An electron in a hexagonal nanocrystal with 19 facets

In nm, the crystal is cut out by x ≤ 3, z ≤ 5, x − z ≤ 5 and x + 2z ≤ 12, with their images under rotations by 60° about z. Bound the lowest eigenvalue λ of the continuum −∇² with hard walls, and the confinement energy 38.1λ/m meV for an effective mass of m = 0.067 electron masses.

Bounds are rounded outwards (lower ones down, upper ones up). Gaps, percentages and energies in meV come from the printed bounds.

facet | copies | corners | area | distance from (0, 0, 1) | copies×area/distance
x = 3 | 6 | (3, −√3, −2), (3, √3, −2), (3, √3, 9/2), (3, −√3, 9/2) | 13√3 | 3 | 26√3
z = 5 | 1 | (−2, −2√3/3, 5), (0, −4√3/3, 5), (2, −2√3/3, 5), (2, 2√3/3, 5), (0, 4√3/3, 5), (−2, 2√3/3, 5) | 8√3 | 4 | 2√3
x − z = 5 | 6 | (0, 0, −5), (3, √3, −2), (3, −√3, −2) | 3√6 | 3√2 | 6√3
x + 2z = 12 | 6 | (2, −2√3/3, 5), (3, −√3, 9/2), (3, √3, 9/2), (2, 2√3/3, 5) | 5√15/6 | 2√5 | 5√3/2

The volume is 78√3 + 32√3/3 + 36√3 + 50√3/3 = 424√3/3, and a ball of that volume has a lower level (Faber–Krahn), so λ ≥ 0.6553. A trial state that is constant on scaled copies of the surface gives λ ≤ π²Σ(area/distance)/(3×volume) ≈ π²×63.220/(3×244.80), at most 0.8497.

The section at height z has the area S = 50√3 + 20√3 z + 2√3 z² for −5 ≤ z ≤ −2, 18√3 for −2 ≤ z ≤ 9/2 and 288√3 − 96√3 z + 8√3 z² for 9/2 ≤ z ≤ 5. By Faber–Krahn in the plane it costs at least V = (2.4048255…)²π/S, so the lowest level of −f″ + Vf is a lower bound. With each slab's least V, integrate −f″ + Vf = 0.709f downwards from f(5) = 0:

down to z | largest S | V ≥ | −f′/f
4.5 | 31.18 | 0.582 | 1.98
4 | 31.18 | 0.582 | 0.957
3.5 | 31.18 | 0.582 | 0.602
3 | 31.18 | 0.582 | 0.412
2.5 | 31.18 | 0.582 | 0.288
2 | 31.18 | 0.582 | 0.195
1.5 | 31.18 | 0.582 | 0.119
1 | 31.18 | 0.582 | 0.052
0.5 | 31.18 | 0.582 | −0.012
0 | 31.18 | 0.582 | −0.076
−0.5 | 31.18 | 0.582 | −0.146
−1 | 31.18 | 0.582 | −0.227
−1.5 | 31.18 | 0.582 | −0.329
−2 | 31.18 | 0.582 | −0.472
−2.5 | 31.18 | 0.582 | −0.704
−3 | 21.65 | 0.839 | −0.981
−3.5 | 13.86 | 1.31 | −1.30
−4 | 7.794 | 2.33 | −1.38
−4.5 | 3.464 | 5.24 | 0.599
−5 | 0.8660 | 20.9 | 4.42

With no node, λ ≥ 0.709. Among states even under x → −x and y → −y, Liu's Crouzeix–Raviart bound (10804 faces) puts the first two levels above 0.683 and 1.03. Given the second, Lehmann–Goerisch turns each Ritz upper bound into a lower one, here with polynomials on 56 tetrahedra:

degree | functions | lower | upper | gap/upper | time
2 | 65 | 0.692 | 0.763 | 9.3% | 20 ms
3 | 230 | 0.7401 | 0.7429 | 0.38% | 40 ms
4 | 558 | 0.74177 | 0.74229 | 0.070% | 90 ms
6 | 1927 | 0.742109 | 0.742182 | 0.0098% | 0.4 s

With 0.742109 ≤ λ ≤ 0.742182, the energy is 422.005 to 422.047 meV, of which Faber–Krahn proves 88% and the slices 96%. The lowest level that is odd under x → −x lies in [1.648, 1.671], by the same method, so it is 515 to 529 meV higher.